Closing an energy window from both sides: 9 electrons in 9 orbitals of HOCH₂···H···AlH₂ with H1 1.21 Å from C and 1.95 Å from Al

The reacting complex HOCH₂···H···AlH₂, with H1 1.21 Å from C and 1.95 Å from Al, in a straight line. Bond lengths in Å: Al–H8, Al–H9 1.55. We keep 9 electrons in 9 localized ROHF/cc-pVDZ orbitals of the doublet, and freeze the other 24. Filled in the mean field: 1 = σ(H1–C), 2 = p(O), 3 = σ(Al–H8), 4 = σ(Al–H9). Half filled: 5 = sp(C) − sp(Al). Empty: 6 = p(Al), 7 = σ*(Al–H9), 8 = σ*(Al–H8), 9 = σ*(H1–C).

H = Σ h_pq E_pq + ½ Σ (pq|rs)(E_pq E_rs − δ_qr E_ps), where E_pq = a_p†a_q + b_p†b_q, and a and b annihilate up and down electrons. Our bounds are for this finite model, defined by these rounded integrals, with h_pq = h_qp, (pq|rs) = (qp|rs) = (rs|pq) and all others zero. Repulsion integrals under 15 were replaced by their mean field. All energies are in millihartree.
h11 = −2842, h22 = −2455, h33 = −2310, h44 = −2342, h55 = −2230, h66 = −1961, h77 = −1790, h88 = −1786, h99 = −2003, h12 = 54, h13 = −20, h14 = −20, h15 = −17, h19 = −50, h23 = −5, h24 = −3, h25 = −34, h29 = −13, h34 = −57, h35 = 38, h37 = −71, h38 = 26, h45 = 38, h47 = 40, h48 = −72, h57 = 8, h58 = 9, h59 = 69, h67 = 4, h68 = 6, h69 = 9, h78 = −42, h79 = 35, h89 = 66
(11|11) = 628, (11|22) = 270, (11|33) = 177, (11|44) = 177, (11|55) = 339, (11|66) = 209, (11|77) = 194, (11|88) = 194, (11|99) = 581, (22|22) = 751, (22|33) = 109, (22|44) = 125, (22|55) = 188, (22|66) = 132, (22|77) = 127, (22|88) = 125, (22|99) = 275, (33|33) = 543, (33|44) = 230, (33|55) = 256, (33|66) = 280, (33|77) = 267, (33|88) = 437, (33|99) = 186, (44|44) = 543, (44|55) = 258, (44|66) = 280, (44|77) = 436, (44|88) = 267, (44|99) = 186, (55|55) = 336, (55|66) = 275, (55|77) = 265, (55|88) = 265, (55|99) = 329, (66|66) = 313, (66|77) = 279, (66|88) = 279, (66|99) = 213, (77|77) = 397, (77|88) = 278, (77|99) = 200, (88|88) = 398, (88|99) = 200, (99|99) = 579
(15|15) = 59, (19|19) = 139, (35|35) = 22, (36|36) = 21, (37|37) = 18, (38|38) = 96, (45|45) = 23, (46|46) = 22, (47|47) = 95, (48|48) = 18, (56|56) = 32, (57|57) = 27, (58|58) = 27, (59|59) = 48, (67|67) = 20, (68|68) = 21, (78|78) = 23
(11|15) = 78, (11|19) = 63, (11|29) = 28, (11|35) = −30, (11|45) = −30, (11|57) = 16, (11|58) = 15, (11|59) = −81, (11|78) = −23, (22|15) = 40, (22|19) = −29, (22|25) = 41, (22|29) = −43, (22|59) = −54, (33|15) = −30, (33|35) = 46, (33|38) = −95, (33|47) = 27, (33|48) = 36, (33|57) = 25, (33|58) = −60, (33|59) = 41, (33|78) = 21, (33|79) = 15, (33|89) = −21, (44|15) = −30, (44|37) = 36, (44|38) = 27, (44|45) = 47, (44|47) = −94, (44|57) = −60, (44|58) = 25, (44|59) = 41, (44|78) = 21, (44|79) = −21, (55|15) = −19, (55|19) = 24, (55|35) = −25, (55|38) = 15, (55|45) = −25, (55|78) = −18, (66|15) = −34, (66|19) = 19, (66|38) = 24, (66|47) = 24, (66|59) = 37, (77|15) = −31, (77|19) = 17, (77|37) = 22, (77|38) = 23, (77|45) = 31, (77|47) = −70, (77|57) = −34, (77|59) = 38, (77|78) = 16, (88|15) = −31, (88|19) = 17, (88|35) = 30, (88|38) = −71, (88|47) = 23, (88|48) = 22, (88|58) = −34, (88|59) = 38, (88|78) = 16, (99|15) = 65, (99|19) = 63, (99|29) = 27, (99|35) = −27, (99|45) = −27, (99|59) = −79, (99|78) = −20
(15|19) = −39, (15|59) = −42, (19|59) = 29, (35|38) = −33, (36|56) = −15, (36|68) = 18, (37|78) = 15, (38|58) = 24, (45|47) = −33, (46|56) = −15, (46|67) = 18, (47|57) = 25, (57|58) = −15

We want a narrow window on the energy E of the lowest doublet. Is the lower bound or the trial state more at fault? The variational 2-RDM (two-electron reduced density matrix) lower bound, or bootstrap, is a semidefinite program. Its unknowns are the one- and two-body moments (expectation values), and it minimizes ⟨H⟩ under conditions that the true state meets. The moments that it finds, the minimizer, need not be those of any state. They can be taken real, and averaged over spin rotations. For an open shell, averaging over rotations makes the program smaller but the bound weaker. We start with the sum rules ⟨N⟩ = 9, ⟨E_pq N⟩ = 9⟨E_pq⟩ and ⟨S²⟩ = ¾, and with ⟨O†O⟩ ≥ 0 for every O that removes two electrons (the P condition), adds two (Q) or moves one (G). At each step we try further conditions, going on to larger ones, up to a limit, if none gains much. We shortlist them by their results, and from that list keep the cheapest that gains at least two thirds as much as the best. We then try some larger trial states, and take the smallest that would gain more than that condition did. As if full CI were out of reach, we allow at most 7497 coefficients.

For orbital 1, say, α1 = a1†a1, β1 = b1†b1, α1′ = 1 − α1, n1 = E11, m1 = 2 − n1, q1 = n1 − 1, S1 is its spin, and s1 and d1 project on single and double occupation. A configuration lists the number of electrons in each orbital. The upper bound comes from a cheap configuration-interaction (CI) trial state, here CI in the configurations 222210000, 022210002, 220210020, 222010200, 122210001, 022220001 and 222020100, at −13365.654. Its main configurations, with their weights rounded down, are 222210000 97.4%, 022210002 0.66%, 222010200 0.64%, 220210020 0.63%, 122210001 0.41%, 222020100 0.13%. We start from the minimizer's likeliest configuration, and add others, now and later, in order of their gains in perturbation theory. Numbers are computed in floating point unless they are called proved. Proved bounds are rounded outwards. Unproved energies and gains can be off by 1 in their last digit, as we round them so that they add up. Working uses the printed numbers, an expectation value given without working uses the unrounded moments, and a 0 may be a small number rounded.

Step 1. P, Q and G give −13382.779, which leaves a gap of 17.125. We show a few of the moments, rounded, in units of 10⁻⁴. We mostly pick ones that differ a lot from the trial state's, or that a test below depends on.
moment | meaning | trial state | minimizer
d9 | σ*(H1–C) doubly occupied | 66 | 113
n6 | electrons in p(Al) | 0 | 892
s5 | orbital 5 singly occupied | 9978 | 9186
m1n9 | holes in σ(H1–C) times electrons in σ*(H1–C) | 323 | 458
S5·S9 | spin correlation of orbital 5 and σ*(H1–C) | −21 | −73
E91 | an electron from σ(H1–C) to σ*(H1–C) | 3 | 22
E53E83 | electrons from σ(Al–H8) to orbital 5 and from σ(Al–H8) to σ*(Al–H8) | 0 | 642
Against the trial state, the minimizer changes the terms of H that move no electrons by +31.91. Among the others, it saves most on moving two electrons from σ(Al–H8) to orbital 5 and σ*(Al–H8) (−4.23), then an electron from σ(H1–C) to σ*(H1–C) (−3.81), then a pair from σ(Al–H8) to σ*(Al–H8) (−3.55).

Erdahl's T1 condition is ⟨O†O + OO†⟩ ≥ 0 for any sum O of products of three annihilators. The three-body terms cancel. T2 is like T1, but for products of a creator followed by two annihilators. The negative eigenvalues of the whole T1 matrix, over spin orbitals, add up to −3607 in those units, with most weight on products of the orbitals 159 (7%), 467 (5%), 358 (5%) and 368 (5%). Those of T2 add up to −15439, led by 9†59 (2%), 1†15 (2%), 3†36 (2%) and 4†38 (2%).

To find the numbered tests, we scan thousands of simple inequalities at the minimizer, and pick a few that it breaks, favouring short ones with a large estimated gain.

(1) W = S5·S9 − S6·S9 vanishes unless σ*(H1–C) has an unpaired electron. If only orbital 5 has one too, W ≥ −¾, and if only 6 has, W ≥ −¼. If both have, W is 0 in the quartet and ±½√3 in the doublets. So, rounding down, W ≥ −⅞ s9.
⟨⅞ s9 + S5·S9 − S6·S9⟩ = ⅞(16) + (−73) − 25 = −84, which is impossible. The trial state gives 22.8.

(2) X = α5 + α9 − α1′ takes integer values, so X(X − 1) ≥ 0.
⟨½X(X − 1)⟩ = ⟨α1′ − α1′α5 − α1′α9 + α5α9⟩ = 131 − 85 − 114 + 25 = −43, which is impossible. The trial state gives 0.

Braces limit O to some orbitals. Three sets in braces give the orbitals for each of O's three factors. Doublet or quartet limits O to that spin. We can ask that a few orbitals have a positive reduced density matrix, with only the electron numbers and spins that the other orbitals can complete. Its higher moments are new unknowns, shared with any other condition on those orbitals.
A condition's cost is its number of Lagrange multipliers: one for an equation or inequality, and r(r + 1)/2 for each spin block with r rows, which makes 10044 for P, Q and G. Its least eigenvalue is that of its matrix at the current minimizer, in the moments' units, with a row for each distinct product of operators. Its gain is the rise in the bound when we add it and solve again. A density matrix has a row for each allowed state. Higher moments are chosen to make the least eigenvalue as large as possible, even where kept conditions share them.
To search for good orbitals for a type of condition, we estimate the gains of many choices, solve with up to three of the most promising, and list the best. Other candidates may just take the orbitals of a numbered test. In all we solve with 10 conditions, and list 7.
condition | cost | least eigenvalue | gain
(2) for every choice of orbitals | 84 | – | 0.516
density matrix of {5,6,9} | 105 | −3.5 | 0.223
density matrices of {1,5,9}, {3,5,6}, {4,5,7} and {5,7,8} | 420 | −6.0 | 4.223
(1) for every choice of orbitals | 504 | – | 0.468
quartet T2 on {1,3,5,9}†{1,5,7,9}{4,5,7,9} | 820 | −66 | 1.423
T1 on {1,5,6,7,9} | 875 | −45 | 1.445
density matrix of {1,3,5,9} | 945 | −1.3 | 2.562
We keep the density matrices of {1,5,9}, {3,5,6}, {4,5,7} and {5,7,8}, and the gap falls to 12.902.

We can also lower the upper bound. The trial state has 8 coefficients, one for each spin-adapted configuration, and we try some with more.
trial state | coefficients | fall in energy
the same CI with 220220010 and 222100200 added | 10 | 2.056
CI with a fixed number of electrons in each group of orbitals (2 in {1,9}, 2 in {2}, 2 in {3,8}, 2 in {4,7}, 1 in {5,6}) | 152 | −1.983
CISD (up to two electrons moved from 222210000) | 461 | 6.258
CISDT (up to three electrons moved from 222210000) | 2141 | 6.676
We move to CISD (up to two electrons moved from 222210000), at −13371.912, and the gap falls to 6.644.

Step 2.
moment | meaning | trial state | minimizer
n6 | electrons in p(Al) | 71 | 521
q5 | excess electrons in orbital 5 | −4 | −329
m3n6 | holes in σ(Al–H8) times electrons in p(Al) | 45 | 302
m3n8 | holes in σ(Al–H8) times electrons in σ*(Al–H8) | 309 | 474
E74² | a pair from σ(Al–H9) to σ*(Al–H9) | −1585 | −1836

The negative eigenvalues of T1 add up to −2316, led by 368 (5%), 467 (5%), 159 (4%) and 456 (4%). Those of T2 add up to −11020, led by 8†39 (2%), 8†38 (2%), 3†47 (2%) and 3†45 (2%).

(3) This tests the amplitude for moving an electron from orbital 5 to σ*(Al–H8) with the T1 operators u = a3a6b8, v = a3b5a6 and w = a3a5b6, writing (u,v) for ⟨u†v + vu†⟩.
(u,u) = ⟨α3α6β8 + α3′α6′β8′⟩ = ⟨α3′ − α3′α6 − α3′β8 + α6β8⟩ = 161 − 76 − 118 + 30 = −3, which is already impossible
(v,v) = ⟨α3β5α6 + α3′β5′α6′⟩ = ⟨α3′ − α3′β5 − α3′α6 + β5α6⟩ = 161 − 56 − 76 + 21 = 50
(w,w) = ⟨α3α5β6 + α3′α5′β6′⟩ = ⟨α3′ − α3′α5 − α3′β6 + α5β6⟩ = 161 − 63 − 75 + 21 = 44
(u,v) = ⟨b8†b5α3′ − b8†b5α6⟩ = −30 − (−2) = −28
(u,w) = ⟨a6†b8†b6a5⟩ = 3
(v,w) = ⟨−a5†b6†b5a6⟩ = 14
For O = 5u + 2v − w, (O,O) = 25(−3) + 4(50) + 44 + 20(−28) − 10(3) − 4(14) = −477, which is impossible. The trial state gives 109. Mixing in 477/586 ≈ 81% of the trial state would repair it, so alone it can close at most that much of the gap.

We solve with 10 conditions, and list 6.
condition | cost | least eigenvalue | gain
(3) alone | 1 | – | 0.061
T1 on {3,5,6,8} | 220 | −33 | 0.376
T1 on {6}{1,4,5,8}{3,4,5,7,8} | 601 | −44 | 0.501
density matrix of {3,4,5,8} | 945 | −1.9 | 2.137
density matrix of {1,3,5,9} | 945 | −0.90 | 0.498
doublet T2 on {3,4,5,8}†{3,8}{3,4,5,7,8} | 2080 | −55 | 1.002
We keep the density matrix of {3,4,5,8}, and the gap falls to 4.507.

trial state | coefficients | fall in energy
the same CI with 020210022, 022010202 and 220010220 added | 464 | 0.363
CI with at most one singly occupied orbital | 630 | −2.943
multireference CISD (up to two electrons moved from 222210000, 220210020 or 022210002) | 1152 | 0.791
CISDT (up to three electrons moved from 222210000) | 2141 | 0.418
The condition gained more, so the trial state stays.

Step 3.
moment | meaning | trial state | minimizer
n6 | electrons in p(Al) | 71 | 401
q5 | excess electrons in orbital 5 | −4 | −237
m4n6 | holes in σ(Al–H9) times electrons in p(Al) | 48 | 232
S6·S7 | spin correlation of p(Al) and σ*(Al–H9) | 0 | 20
E74² | a pair from σ(Al–H9) to σ*(Al–H9) | −1585 | −1797
Against the trial state, the minimizer changes the terms of H that move no electrons by +13.24. Among the others, it saves most on moving a pair from σ(Al–H9) to σ*(Al–H9) (−2.01), then a pair from σ(H1–C) to σ*(H1–C) (−1.77), then a pair from σ(Al–H8) to σ*(Al–H8) (−1.53).

The negative eigenvalues of T1 add up to −1529, led by 467 (6%), 159 (6%), 368 (4%) and 147 (4%). Those of T2 add up to −6804, led by 1†15 (2%), 6†47 (2%), 4†46 (2%) and 1†19 (2%).

(4) The spin of p(Al) can couple to σ*(Al–H9) only while that holds one electron, and S6·S7 is −¾ in a singlet and ¼ in a triplet. So S6·S7 ≤ ¼ s7.
⟨¼ s7 − S6·S7⟩ = ¼(32) − 20 = −12, which is impossible. The trial state gives 3.9.

(5) This tests the amplitude for moving an electron from orbital 5 to σ*(Al–H9) with the T1 operators u = a4a6b7 and v = a4b5a6.
(u,u) = ⟨α4α6β7 + α4′α6′β7′⟩ = ⟨α4′ − α4′α6 − α4′β7 + α6β7⟩ = 139 − 62 − 106 + 30 = 1
(v,v) = ⟨α4β5α6 + α4′β5′α6′⟩ = ⟨α4′ − α4′β5 − α4′α6 + β5α6⟩ = 139 − 64 − 62 + 19 = 32
(u,v) = ⟨b7†b5α4′ − b7†b5α6⟩ = −26 − 2 = −28
For O = 2u + v, (O,O) = 4(1) + 32 + 4(−28) = −76, which is impossible. The trial state gives 13.2.

We solve with 19 conditions, and list 9. From a long list like this one we also drop some at random, but never the best of all.
condition | cost | least eigenvalue | gain
T1 on {4}{6}{5,7} | 13 | −21 | 0.096
density matrix of {6,7} | 15 | −6.1 | 0.024
(4) for every choice of orbitals | 72 | – | 0.023
T1 on {4,5,6,7} | 220 | −24 | 0.224
density matrices of {4,5,6}, {4,6,7} and {5,6,7} | 315 | −2.1 | 0.520
density matrix of {3,4,5,6} | 945 | −0.62 | 0.993
doublet T2 on {3,4,5,8}†{3,8}{3,4,5,7,8} | 2080 | −1.2 | 0.001
T1 on {1,4}{5,7,9}{1,3,4,5,6,7,8} | 2458 | −37 | 0.376
T1 on {3,4,5,6,7,8,9} | 6958 | −31 | 0.950
The last addition has cut the gain of doublet T2 on {3,4,5,8}†{3,8}{3,4,5,7,8} from 1.002 to 0.001. We keep the density matrix of {3,4,5,6}, and the gap falls to 3.514.

trial state | coefficients | fall in energy
the same CI with 020210022, 022010202, 220010220, 222002100, 120210021, 122010201, 220202010 and 022020102 added | 471 | 0.642
multireference CISD (up to two electrons moved from 222210000 or 220210020) | 809 | 0.493
CISDT (up to three electrons moved from 222210000) | 2141 | 0.418
CI with at most three singly occupied orbitals | 3990 | 1.121
We move to CI with at most three singly occupied orbitals, at −13373.033, and the gap falls to 2.393.

We stop here, as the program now has too many unknowns.

T2′ extends T2 by letting each of its two squares add its own single annihilators, on any of the same orbitals, to O.
These three additions cost 2310. Leaving out each addition in turn would lose 2.553, 1.915 and 0.993. For comparison, with the last trial state, P, Q and G would leave 3.573 with all of T1 at a cost of 32490, or 0.281 with all of T2′ at a cost of 332028.

For the member of the multiplet with Sz = S, which S₊ annihilates, instead of the average over rotations, P, Q and G alone would cost 29151 and leave an energy gap of 4.035.

For the conditions that we kept, the Lagrange multipliers write H as a constant plus terms with nonnegative expectation values (a sum-of-squares certificate, too long to print). Rounding them and the trial state, checking in exact arithmetic and rounding the result outwards proves −13375.427 ≤ E ≤ −13373.033.
Evaluating the certificate in the trial state shows where the remaining gap is, rounded so as to add up: 0.243 in P, 0.263 in Q, 1.397 in G, 0.234 in the density matrices of {1,5,9}, {3,5,6}, {4,5,7} and {5,7,8}, 0.168 in the density matrix of {3,4,5,8} and 0.088 in the density matrix of {3,4,5,6}. Full CI, which is affordable here, gives −13373.042, so 0.009 of the gap is the trial state's own error.